One qubit and one mode with transverse coupling

With Pauli matrices X, Y, Z and an untruncated oscillator a, in units of a's quantum,
H = 0.25Z + a†a + X(a + a†).
Bound the ground energy E from below, by sums of squares and by constraints on the ground state's moments.

Bounds are rounded outwards (lower ones down, upper ones up). Gaps and percentages come from the printed numbers, unless stated otherwise.

H is real and commutes with Z(−1)^(a†a). A Ritz state with up to 12 quanta gives E ≤ −1.05412, which is S ≈ 0.804 below the uncoupled level at −0.250. Dropping the square A†A with A = X + a leaves −1 + 0.25Z, so E ≥ −1.2500, a gap of 0.24 S.

Any other squares A†A may be dropped too, if what remains acts on the qubit alone. Letting A combine a, a† and qubit operators of the same symmetry gives −1.1161, closing 68% of that gap. Further terms in A, the best pair first:
Za and Za†: −1.0736, 90% closed.

Rounded, such a certificate is H = R + Σ Qᵢⱼvᵢ†vⱼ, with Q positive semidefinite and given by its lower triangle:
v = (X, iY, a, a†, Za, Za†),
Q = [0.519; −0.144, 0.519; 0.466, −0.034, 0.481; 0.034, −0.034, 0, 0.019; −0.034, 0.466, 0.019, 0, 0.481; −0.034, 0.034, 0, −0.019, 0, 0.019].
Expanding reproduces H's terms with oscillators, here up to adjoints:
Xa: 0.466 + 0.034 + 0.466 + 0.034 = 1
a†a: 0.481 + 0.019 + 0.481 + 0.019 = 1
iYa: 0.034 − 0.034 + 0.034 − 0.034 = 0
Za†a: 2·0.019 − 2·0.019 = 0
What remains is R = −1.076, so E ≥ −1.076. This short version closes 89% of the first gap.

Allowing every A that is linear in the oscillator is the same as minimizing ⟨H⟩ over moments of degree 2 with all ⟨A†A⟩ ≥ 0, and gives −1.0736. An eigenstate also has ⟨[H, O]⟩ = 0, which that optimum violates. For example, with shares from unrounded bounds:
[H, Xa] = −1 − Xa + 0.5iYa has the mean 0.052. Imposed alone, it closes 14% of what is left.
[H, iYa] = −Z + 0.5Xa − iYa − 2(Za² + Za†a) has the mean 0.052. Imposed alone, it closes under 1% of what is left.
A ground state has ⟨O†[H, O]⟩ ≥ 0 as well, since O cannot lower its energy. One case limits the fourth moment:
O = a²: ⟨2Xa†²a + 2a†²a²⟩ ≤ 0.

In the table O runs over the products whose commutator fits the degree, and ⟨Oᵢ†[H, Oⱼ]⟩ is a positive matrix.
constraints | moments | lower bound | gap/S | time
degree 2: squares | 7 | −1.0736 | 0.024 | 10 ms
and [H, O] | 7 | −1.0679 | 0.017 | 20 ms
and O†[H, O] | 7 | −1.0679 | 0.017 | 20 ms
degree 4: squares alone | 17 | −1.0736 | 0.024 | 30 ms
and O†[H, O] for O = a² | 17 | −1.0560 | 0.0023 | 20 ms
and [H, O] | 17 | −1.0553 | 0.0015 | 20 ms
and O†[H, O] | 17 | −1.05431 | 2.4e-4 | 40 ms
Squares of degree 4 alone gain nothing, as their quartic terms cannot cancel. The solver's residuals are bounded with the ground state's ‖aᵏψ‖ ≤ 1, which follows from taking those powers for O. Maximizing ⟨H⟩ under the last row's constraints gives E ≤ −1.0524 with no trial state.

With ⟨H⟩ held below the Ritz bound, the sixth row encloses these moments of the equal mixture of ground states:
moment | first row's optimum (uncertified) | proved
⟨Z⟩ | −0.351 | [−0.305, −0.297]
⟨Xa⟩ | −0.935 | [−0.915, −0.911]
⟨a²⟩ | 0.935 | [0.911, 0.915]
⟨a†a⟩ | 0.885 | [0.843, 0.849]